Bounds on the barrier to linearity of triplet chlorocarbene

HCCl lies in the yz plane, with z pointing from C to Cl and H on the +y side. The geometries, and the symmetries whose lowest states are wanted, are (each labelled in its own group):
∠HCCl | C–H | C–Cl | state | configuration
127° | 1.10 Å | 1.67 Å | ³A″ in Cs | 6a′² 7a′² 8a′² 2a″² 9a′² 10a′¹ 3a″¹
150° | 1.09 Å | 1.65 Å | ³A″ in Cs | 6a′² 7a′² 8a′² 2a″² 9a′² 10a′¹ 3a″¹
180° | 1.08 Å | 1.64 Å | ³A₂ in C₂v | 5σ² 6σ² 7σ² 2π⁴ 3π²

At each geometry Ĥ is the Coulomb Hamiltonian of 12 electrons (12 more are frozen) in 9 orbitals: the highest occupied orbitals of restricted Hartree–Fock in cc-pVTZ, and the virtual combinations that complete the STO-3G space by largest overlap. Its rounded integrals define a finite-basis problem, not the continuum one. Bound the energy differences, in mEh, from k Lanczos steps on each Hartree–Fock (HF) determinant. Bounds are rounded outwards. Widths are taken from the printed bounds; other table entries, intermediate steps and diagnostics use unrounded values.

As exceptions, Ritz differences, bounds on differences and percentages based on them come from bounds that are already rounded. The percentage after “at least” is rounded down.

Count each spectrum from its own HF energy (−497.871 Eh at 127°), so that the first Lanczos element is a₁ = 0. Later diagonal elements are a_k, and off-diagonal ones b_k. β is the second level rounded down, proved by an untimed Cholesky factorization of the whole matrix with its lowest state lifted. Percentages are the largest uncertified weights of excitations.
∠HCCl | HF energy | states | second level | β | largest part of b₁² | b₁ | a₂ | b₂
127° | 0 | 1722 | 85% 9a′ → 10a′ | 236 | 9.7% 7a′ 8a′ → 12a′² | 262.36 | 1718.69 | 579.03
150° | 12.71458 | 1722 | 71% 10a′ → 11a′ | 244 | 13% 7a′ 8a′ → 11a′ 12a′ | 267.40 | 1720.50 | 615.11
180° | 35.88489 | 864 | 91% 2π → 3π | 271 | 17% 6σ 7σ → 8σ 9σ | 276.73 | 1665.02 | 674.92

The lowest Ritz value U is an upper bound, and Temple's U − σ²/(β − U) a lower one. Lehmann's, the best from the same moments, is the lowest level after adding the diagonal element that makes β an eigenvalue. Take k = 2. At 127°, U = 1718.69/2 − √(1718.69²/4 + 262.36²) ≈ −39.16, with the residual σ = 579.03×39.16/√(262.36² + 39.16²) = 85.48, so Temple gives −39.16 − 85.48²/275.16 ≈ −65.8. Lehmann's extra element is 236 + 579.03²/(1718.69 − 236 + 262.36²/236) = 425.0, which gives −62.9. At 180°, U = 1665.02/2 − √(1665.02²/4 + 276.73²) ≈ −44.79, with the residual σ = 674.92×44.79/√(276.73² + 44.79²) = 107.84, so Temple gives −44.79 − 107.84²/315.79 ≈ −81.7. Lehmann's extra element is 271 + 674.92²/(1665.02 − 271 + 276.73²/271) = 542.7, which gives −76.2.

To enclose the difference between 180° and 127° (uncertified, 26.59), start from that of the HF energies, add a bound on the first one's correlation energy, and subtract the opposite bound on the second's. The correlation energies shown use Lehmann's bound:
k | ms | correlation, 127° | correlation, 180° | Ritz difference (no bound) | Temple | Lehmann | width/difference
1 | 5 | [−291.7, 0] | [−282.6, 0] | 35.9 | [−246.8, 327.6] | [−246.8, 327.6] | 22
2 | 10 | [−62.9, −39.1] | [−76.2, −44.7] | 30.3 | [−6.8, 57.0] | [−1.3, 54.1] | 2.1
3 | 14 | [−48.8, −42.7] | [−59.8, −51.2] | 27.38 | [14.2, 36.0] | [18.7, 33.5] | 0.56
4 | 18 | [−45.8, −43.7] | [−55.4, −53.0] | 26.58 | [23.0, 30.0] | [24.1, 28.7] | 0.17
6 | 26 | [−44.67, −44.30] | [−53.96, −53.63] | 26.55 | [25.88, 27.45] | [26.22, 26.93] | 0.027
8 | 34 | [−44.511, −44.420] | [−53.787, −53.722] | 26.58 | [26.435, 26.853] | [26.517, 26.674] | 0.0059
10 | 42 | [−44.482, −44.457] | [−53.767, −53.752] | 26.59 | [26.531, 26.677] | [26.574, 26.615] | 0.0015

Against the uncertified −44.47 and −53.76, the printed upper bounds at k = 4 are off by 0.77 and 0.76, which cancel to 0.01 in their difference. In the enclosure they add, along with Lehmann's 1.33 and 1.64, to 4.5 before its own rounding. The first row to prove that 180° lies above 127° is k = 3. Correlation within this space lowers the difference by at least 25%.

∠HCCl | largest weights (uncertified) | correlation, k = 10 | above 127° | kJ/mol | CCSD(T), kJ/mol
127° | 97% ROHF | [−44.482, −44.457] | 0 | 0 | 0
150° | 96% ROHF | [−46.979, −46.953] | [10.192, 10.244] | [26.75, 26.90] | 23.5
180° | 95% ROHF and 1.4% 6σ → 8σ | [−53.767, −53.752] | [26.574, 26.615] | [69.77, 69.88] | 62.7

No other symmetry of the same spin in this space falls below these bounds. So in this model any path from 127° through the 180° geometry climbs at least 69.77 kJ/mol; other paths are not bounded. The last column, uncertified, correlates the valence electrons in all of cc-pVTZ. It puts 180° 10% below the middle of its interval, an effect of the small space that the bounds do not cover.